Six protons in the 0g9/2 shell with a 1/r repulsion: bounds on the lowest I = 2 level

Six protons occupy one j = 9/2 orbit, a finite basis of 10 states. In MeV,
H = 2 n₀ + 1.73 n₂ + 1.56 n₄ + 1.48 n₆ + 1.5 n₈,
where n_J counts the pairs of angular momentum J = 0, 2, …, 8. The pair energies are the matrix elements of 1/r between oscillator orbitals, scaled and rounded. Bound E, the lowest of the two levels with total spin I = 2.

Bounds are rounded outwards (lower ones down, upper ones up), and the certificate's collected terms down. Gaps and percentages come from the printed numbers.

⟨H⟩ depends only on the mean n_J ≥ 0, so minimizing it under any conditions that every state obeys bounds E from below. There are 6·5/2 = 15 pairs, so E ≥ 15·1.48 = 22.2. Written as a sum over pairs, I² fixes X = 6 n₂ + 20 n₄ + 42 n₆ + 72 n₈ at I(I + 1) + 6·4·j(j + 1) = 6 + 594 = 600. These sum rules give 22.3090, at n₄ = 15/11 and n₆ = 150/11.

The square of the rank-k multipole operator (k = 2, …, 9) can't be negative. Recoupled into pairs, it is G_k = 6 + 2 Σ R_k(J) n_J ≥ 0, with R_k(J) = −10{9/2 9/2 J; 9/2 9/2 k} (a 6j symbol). The four holes form pairs too. In a channel of w = 2J + 1 states, reordering the operators counts h_J = n_J + w(1 − 2·6/10) ≥ 0 of them, so n₀ ≥ 1/5, n₂ ≥ 1, n₄ ≥ 9/5, n₆ ≥ 13/5 and n₈ ≥ 17/5. With v particles unpaired (the seniority), the quasi-spin Casimir gives n₀ = (6 − v)(6 − v)/20. The levels divide into 1 with v = 2 and 1 with v = 4, so n₀ ≤ 4/5.

Of these 14 inequalities the minimum violates seven. Each step imposes the violated one that raises the bound most. Only the closest runners-up are named, and bounds come from the unrounded minima.
1. G₂ = 6 + (66 n₀ + 43 n₂ + n₄ − 32 n₆ − 12 n₈)/33 is −79/11 there. Imposing G₂ ≥ 0 gives E ≥ 22.7797, at n₄ ≈ 6.336, n₆ = 276/55 and n₈ = 237/65. In its place, n₈ ≥ 17/5 would give 22.7480, G₇ (which was −2.6) would give 22.5773 and G₆ (which was −4.6) would give 22.5135.
2. Imposing n₂ ≥ 1 gives E ≥ 22.8571, at n₂ = 1, n₄ ≈ 4.26, n₆ = 353/55 and n₈ = 216/65. In its place, n₀ ≥ 1/5 would give 22.8393, G₈ (which was −0.39) would give 22.8052 and G₇ (which was −0.31) would give 22.7991.
3. Imposing n₀ ≥ 1/5 gives E ≥ 22.9167, at n₀ = 1/5, n₂ = 1, n₄ ≈ 3.73, n₆ = 377/55 and n₈ = 209/65. In its place, n₈ ≥ 17/5 would give 22.8670.
4. Imposing n₈ ≥ 17/5 gives E ≥ 22.9405, at n₀ = 1/5, n₂ = 1, n₄ = 219/55, n₆ = 353/55 and n₈ = 17/5.
Now all 14 hold, and G₂ is no longer tight. For a certificate, subtract the conditions with rounded multipliers, collect terms, and give all 15 pairs the lowest coefficient:
H ≥ H − 0.119 h₂ − 0.367 h₀ − 0.129 h₈ + 0.00364 (X − 600)
≥ −1.553000 + 1.633000 n₀ + 1.632840 n₂ + 1.632800 n₄ + 1.632880 n₆ + 1.633080 n₈
≥ −1.553000 + 15·1.632800 ≥ 22.9390. The unrounded certificate, which isn't printed, proves the stronger 22.9405.
Leaving out one group at a time, the linear program falls to 22.8052 without the hole pairs, and can spare seniority, the even-rank G_k or the odd-rank G_k.

Trial states in this sector bound E from above. The one of seniority 2, with n_J ≈ 0.80, 2.43, 3.02, 3.49, 5.25, gives E ≤ 23.5712. One of greatest G₂, with n_J ≈ 0.76, 2.36, 3.38, 3.12, 5.38, gives E ≤ 23.5628. The best I = 2 vector in 16 determinants (30 ms), with n_J ≈ 0.20, 2.38, 3.38, 4.43, 4.61, gives E ≤ 23.2624. The best vector's excess of 0.3234 MeV over 22.9390 comes from the certificate's terms (multiplier times value in the unrounded state), led by 0.119·1.38 for h₂ (51%) and 0.129·1.21 for h₈ (48%).

For O of the form a†a†a† (T1) or a†a†a (T2), the three-body terms of O†O + OO† ≥ 0 cancel, which leaves 22 matrix conditions on the n_J, of size ≤ 5. Step 4 violates seven, above all T2 at rank 13/2. That one implies −159 n₀ + 298 n₂ − 23 n₄ − 56 n₆ + 26 n₈ ≥ 0, where step 4 has −96, and this cut alone gives 22.9788. With all 22, a minimum (uncertified) has n_J ≈ 0.20, 1.29, 3.88, 5.95, 3.67.
conditions | E ≥ | gap | time
sum rules | 22.3090 | 183% | <1 ms
linear program | 22.9405 | 62% | 1 ms
+ T1 | 22.9885 | 53% | 20 ms
+ T2 | 23.0106 | 48% | 40 ms
Gaps to the upper bound are shares of the 0.52 MeV spread of the pair energies. So 23.0106 ≤ E ≤ 23.2624 MeV, with the lower bound from the T2 row, whose own certificate isn't printed.

Nearby spins have these numbers of levels, two lower bounds and upper bound.
I | levels | linear program | + T1, T2 | E ≤
0 | 2 | 22.9623 | 23.0230 | 23.0231
2 | 2 | 22.9405 | 23.0106 | 23.2624
3 | 1 | 22.9187 | 23.0043 | 23.0542
4 | 3 | 22.9075 | 22.9958 | 23.0683
5 | 1 | 22.9009 | 22.9853 | 23.1750
6 | 3 | 22.8930 | 22.9726 | 23.0198
7 | 1 | 22.8838 | 22.9578 | 23.1990
8 | 2 | 22.8733 | 22.9410 | 23.0222
A further trial vector, of unrestricted spin, puts the ground state at or below 22.8837. Run on all 11 possible spins, listed or not, the linear program leaves 8 ≤ I ≤ 12 for it, the least bound among the rest being 22.8838 at I = 7. Adding T1 and T2 proves that I = 12, the least bound among the rest being 22.9009 at I = 10.